Three proposed lower bounds for masses 1, 1 and 1 and charges −1, −1 and 2

In the 3D continuum (ħ = 1), three particles with masses 1, 1 and 1 and charges −1, −1 and 2 have
H = p₁²/2 + p₂²/2 + p₃²/2 + 1/r₁₂ − 2/r₁₃ − 2/r₂₃.
E is the bottom of the spectrum at zero total momentum, with no exchange symmetry imposed.
Test these claims.
(a) p₃² = (p₁ + p₂)² ≤ 2p₁² + 2p₂² decouples the particles, with masses 1/3 and 1/3. Dropping the repulsion, E ≥ −(1/3)·2²/2 − (1/3)·2²/2.
(b) With reduced masses 1/2 and 1/2, the cross term p₁·p₂ vanishes for s orbitals and the repulsion is positive, so E ≥ −1 − 1.
(c) With reduced masses the bare state is exp(−r₁₃ − r₂₃), where ⟨r₁₂⟩ = 35/16. Bazley's projection gives E ≥ −2 + min(1/(35/16), 3/4).

Final and intermediate bounds are rounded outwards (lower ones down, upper ones up) unless marked otherwise, with their coefficients rounded in the safe direction. The gap comes from the printed bounds.

1. A trial state. Any state's mean energy bounds E from above. Put r₁₂ = x + y, r₁₃ = x + z, r₂₃ = y + z, with volume r₁₂r₁₃r₂₃ dx dy dz. For the weight exp(−αx − βy − γz), let Π = αβγ. In units of 1/Π³, the overlap (the integral of 1) is 2(α + β + γ)(αβ + αγ + βγ) − 4Π, and the integral of 1/r₁₂ is 2α²β² + (α + β + γ)Π. By parts, ψ = e^(−F) has ⟨p²⟩ = ⟨∇²F⟩/2. Between two exponentials with exponents a, b and a′, b′ at a particle, its p² gives (a + b)(a′ + b′) − (ab′ + a′b)(1 − cos θ), with θ the angle there, and the integral of 1 − cos θ₁ is 4α²(β + γ). Take ψ = φ + χ, with φ = exp(−r₁₂ − 7r₁₃ − 3r₂₃) and χ = exp(−r₁₂ − 3r₁₃ − 7r₂₃).
φ² has (α, β, γ) = (16, 8, 20), Π = 2560 and overlap 2·44·608 − 4·2560 = 43264. 1/r₁₂ gives 2·128² + 112640 = 145408, 1/r₁₃ gives 2·320² + 112640 = 317440 and 1/r₂₃ gives 2·160² + 112640 = 163840.
Then p₁² gives 145408 + 7·317440 = 2367488, p₂² gives 145408 + 3·163840 = 636928 and p₃² gives 7·317440 + 3·163840 = 2713600. The kinetic energy is (1/2)·2367488 + (1/2)·636928 + (1/2)·2713600 = 2859008 and the net attraction is −145408 + 2·317440 + 2·163840 = 817152.
φχ has (α, β, γ) = (12, 12, 20), Π = 2880 and overlap 2·44·624 − 4·2880 = 43392. 1/r₁₂ gives 2·144² + 126720 = 168192, 1/r₁₃ gives 2·240² + 126720 = 241920 and 1/r₂₃ gives 2·240² + 126720 = 241920. The three 1 − cos θ give 18432, 18432 and 38400.
Then p₁² gives 32·43392 − 10·18432 = 1204224, p₂² gives 32·43392 − 10·18432 = 1204224 and p₃² gives 100·43392 − 58·38400 = 2112000. The kinetic energy is (1/2)·1204224 + (1/2)·1204224 + (1/2)·2112000 = 2260224 and the net attraction is −168192 + 2·241920 + 2·241920 = 799488.
χ² mirrors φ², so φχ counts with the relative weight (8/9)³ = 512/729. The sums are about 73739.6 for the norm, 4446440 for the kinetic energy and 1378660 for the attraction.
Multiplying the exponents by λ gives ⟨H⟩ ≤ 60.300λ² − 18.696λ. At λ ≈ 0.1550, E ≤ −18.696²/(4·60.300) ≤ −1.449.

2. A bound that holds. Dropping p₃²/2 leaves the masses 1 and 1 around a fixed centre. Without 1/r₁₂ the ground state is exp(−2r₁₃ − 2r₂₃), at −2 − 2 = −4, and the next level is 3/2 higher. The bare ground state has ⟨r₁₂⟩ = 35/(16·2) = 35/32, so by Cauchy–Schwarz 1/r₁₂ is at least 1/(35/32) times its projector. That lifts this one state and leaves the next level where it is.
E ≥ −4 + min(1/(35/32), 3/2) = −108/35 ≥ −3.086.

3. The claims.
(a) comes to −1.334 (rounded down), and is false: the trial state lies at least 0.115 below it. That raises the kinetic energy, where a lower bound has to lower it.
(b) comes to −2, which the bounds here don't decide. The argument fails. The term p₁·p₂ takes both signs, and a correlated state can make it negative.
(c) comes to about −1.543, which the bounds here don't decide. The argument fails. That state isn't an eigenfunction without repulsion. The term p₁·p₂ takes both signs, and a correlated state can make it negative.

Result: −3.086 ≤ E ≤ −1.449. The gap is 113% of the trial state's total binding, 1.449.